⁵²Cr in the f7/2–p3/2–f5/2–p1/2 shell model with a Gaussian force

⁵²Cr is modelled as four protons outside an inert ⁴⁸Ca core, in the finite basis of the orbits 0f7/2, 1p3/2, 0f5/2 and 1p1/2 at ε = 0, 3.5, 4.7 and 6 MeV. They interact only through the force v exp(−r₁₂²/(0.8 b)²), for oscillator orbitals of length b, with v = −40 MeV in spin singlets and 8 MeV in triplets. Bound the ground-state energy E, the lowest of 565 levels.

Bounds are rounded outwards (lower ones down, upper ones up). Gaps come from the printed numbers, and each set of other percentages is rounded to sum to 100%, counting any unlisted rest.

Some diagonal elements of the interaction V, in MeV:
f7/2–f7/2, J = 0, 2, 4, 6: −1.78, −0.52, −0.25, −0.14
f7/2–p3/2, J = 2…5: −0.89, −0.01, −0.30, 0.13
f7/2–f5/2, J = 1…6: 0.32, 0.06, 0.14, −0.30, 0.09, −1.31
p3/2–p3/2, J = 0, 2: −1.52, −0.36
p3/2–f5/2, J = 1…4: 0.20, −0.05, 0.01, −0.56
f5/2–f5/2, J = 0, 2, 4: −1.25, −0.37, −0.13
Between J = 0 pairs in f7/2, p3/2, f5/2, p1/2, V ≈ [−1.78, −0.67, −1.81, −0.50; −0.67, −1.52, −0.61, −1.18; −1.81, −0.61, −1.25, −0.39; −0.50, −1.18, −0.39, −0.69].

Average over all determinants of (f7/2)⁴. Pair counts times means of the unrounded V are 6·(−0.302) for f7/2–f7/2. With Σε = 0, this centroid gives E ≤ −1.81.

H is the sum over 6 pairs of V + (ε₁ + ε₂)/3, whose lowest eigenvalues are at least −2.856 (J = 0), −1.212 (J = 2), −0.626 (J = 4) and −0.553 (J = 6). So E ≥ 6·(−2.856) ≥ −17.14. By Yang's bound one pair state holds at most 4·18/(2·20) = 9/5 pairs, so filling the multiplets gives E ≥ (9/5)·(−2.856) + (21/5)·(−1.212) ≥ −10.24.

Minimizing ⟨H⟩ over two-body density matrices that obey necessary conditions gives a lower bound. Coupled to good angular momentum, the matrix has 94 entries. D, Q and G require ⟨O†O⟩ ≥ 0 for O = aa, a†a† and a†a, and T1 and T2 require ⟨O†O + OO†⟩ ≥ 0 for a†a†a† and a†a†a, in blocks labelled by the rank of O. Where a row's optimum clearly violates a block not yet imposed, one is named.
conditions | blocks, largest size | E ≥ | gap | violated eigenvalue | time
D | 7, 8 | −17.134 | 463% | G(1): −0.76 | 30 ms
DQ | 14, 8 | −17.134 | 463% | G(1): −0.76 | 50 ms
DG | 15, 13 | −4.592 | 2.1% | T2(3/2): −0.0031 | 90 ms
DQG | 22, 13 | −4.592 | 2.1% | T2(3/2): −0.0031 | 0.1 s
+T1 | 31, 28 | −4.592 | 2.1% | T2(3/2): −0.0031 | 0.3 s
+T2 | 41, 89 | −4.556 | 0.81% | – | 3 s
From above, Hartree–Fock (0.1 s) gives −2.545, seniority 0 (9 states, 9 ms) gives −4.507 and diagonalization (565 states, 20 ms) gives −4.534. So −4.556 ≤ E ≤ −4.534 MeV, with the lower bound from the +T2 row, whose own certificate isn't printed. Gaps to that upper bound are shares of 2.724 MeV, the trial state's gain below the centroid.

In the trial state, the DQG certificate's squares make up its gap of 0.058 MeV (D 63%, G 37%). Of its 8 G blocks, these matter most. Listed, from unrounded values, are the lowest eigenvalue at the DQ optimum, the MeV lost if the block is dropped, its squares' value in the trial state, and the main transitions in its leading square.
block | eigenvalue | loss | value | transitions
(1) | −0.76 | 1.7 | 0.01 | 46% f5/2→f7/2, 13% p3/2→p3/2, 12% f7/2→f7/2
(3) | −0.76 | 0.56 | 0.01 | 25% f5/2→f5/2, 23% p1/2→f7/2, 17% f7/2→f7/2
(5) | −0.76 | 0.36 | 0.002 | 53% p3/2→f7/2, 37% f7/2→f7/2, 8% f5/2→f5/2
(2) | −0.35 | 0.034 | 0.004 | 23% f5/2→f7/2, 20% p1/2→p3/2, 15% p3/2→f5/2

The orbits' occupations (uncertified), and the number of pairs in the fullest J = 0 state, with I the total spin:
optimum | f7/2 | p3/2 | f5/2 | p1/2 | pairs | ⟨I²⟩
DQ | 3.05 | 0.29 | 0.58 | 0.09 | 6.00 | −108.4
DQG | 3.82 | 0.05 | 0.13 | 0.01 | 1.53 | 0.006
+T1 | 3.82 | 0.05 | 0.13 | 0.01 | 1.53 | 0.006
+T2 | 3.83 | 0.04 | 0.12 | 0.01 | 1.53 | 0.05
Hartree–Fock | 3.97 | 0.01 | 0.01 | <0.001 | 0.49 | 12.2
seniority 0 | 3.83 | 0.04 | 0.12 | 0.01 | 1.54 | 0
diagonalization | 3.83 | 0.04 | 0.12 | 0.01 | 1.54 | 0

Neighbouring nuclei, with the same H, have these two lower bounds and upper bound:
nucleus | DQG | +T2 | E ≤
⁵⁰Ti | −2.21 | −2.21 | −2.20
⁵¹V | −3.38 | −3.37 | −2.30
⁵²Cr | −4.60 | −4.56 | −4.53
⁵³Mn | −5.85 | −5.78 | −4.71
⁵⁴Fe | −7.13 | −7.01 | −6.95
Removing a proton from ⁵²Cr changes E by 1.16 to 2.26 MeV. E(⁵¹V) + E(⁵³Mn) − 2E(⁵²Cr) is between −0.09 and 2.11, which leaves its sign open.